Stability against breakup of a biexciton with hole masses 20 and 1 and electron masses 20 and 1

Four point charges move in continuous three-dimensional space, with H = Σ pᵢ²/2mᵢ + Σᵢ<ⱼ qᵢqⱼ/rᵢⱼ and ħ = 1. Particles 1 to 4 have charges +1, −1, +1, −1 and masses 20, 20, 1, 1. E is the bottom of the spectrum, at zero total momentum. Labels such as 12 name groups of particles. Is there a bound state, and by how much?

All bounds are rounded outwards (lower ones down, upper ones up). Percentages come from the printed numbers and, except the first trial function's, are rounded down.

By the HVZ theorem the continuum starts at the lowest breakup into two fragments. A trial energy proves binding only against lower bounds on those. A fragment with no attraction counts as 0, and a pair with attraction −g/r and ν = 1/mᵢ + 1/mⱼ has −g²/(2ν). Triples are bounded below by a verified local energy (Barta) or by their pairs. Upper bounds come from Gaussians or from their own breakups. Rounded outwards:
12: g = 1, ν = 0.1, energy −5
14, 23: g = 1, ν = 1.05, energy [−0.476191, −0.476190]
34: g = 1, ν = 2, energy −0.25
123, 124: [−5.007600, −5.000000], not shown to be below its pair 12
134, 234: [−0.476925, −0.476190], not shown to be below its pair 14

The breakups, up to symmetry, are:
fragments | their charges | energy
12 + 34 | 0, 0 | −5.25
123 + 4 | +1, −1 | [−5.007600, −5.000000]
14 + 23 | 0, 0 | [−0.952382, −0.952380]
134 + 2 | +1, −1 | [−0.476925, −0.476190]
13 + 24 | +2, −2 | 0
The lowest is 12 + 34.

A first trial function is exp(−Σ aᵢⱼrᵢⱼ²), with a₁₂ = 28, a₁₄ = a₂₃ = 0.0017, a₃₄ = 0.070 and the rest zero. Its kinetic energy is (3/2)Σaν ≈ (3/2)(28 × 0.1 + 2 × 0.0017 × 1.05 + 0.070 × 2) ≈ 4.42. Each ⟨1/r⟩ is √(8/(πΩ)), where Ω is the pair's resistance in a network of conductances aᵢⱼ: Ω₁₂ = 0.03571, Ω₁₃ = Ω₂₄ = 297.7, Ω₁₄ = Ω₂₃ = 297.7, Ω₃₄ = 14.11. The potential energy is −8.445 + 2 × 0.09249 − 2 × 0.09249 − 0.4248 ≈ −8.87. The total, about −4.45, is 15% short of −5.250000.

Sums of such Gaussians, symmetrized and with every aᵢⱼ locally optimized as a random search adds terms, under a growing cap on their widths, give in ball arithmetic the upper bounds U. Margins are relative, and rounded down.
Gaussians | U | margin below −5.250000 | seconds
1 | −4.4538 | −15.2% | 0.06
3 | −5.1801 | −1.34% | 0.2
8 | −5.2397 | −0.197% | 0.9
20 | −5.249262 | −0.0141% | 2.0
60 | −5.249844 | −0.00298% | 4.5
200 | −5.249950 | −9.53×10⁻⁴% | 16

The best U stays 5.0×10⁻⁵ above the fragments' upper bound, with ⟨r₁₃⟩ = 110 in the last trial state. So no binding is found, though these bounds don't exclude it. A separate splitting of H into triples gives E ≥ −5.259, so the binding energy is at most 0.00900.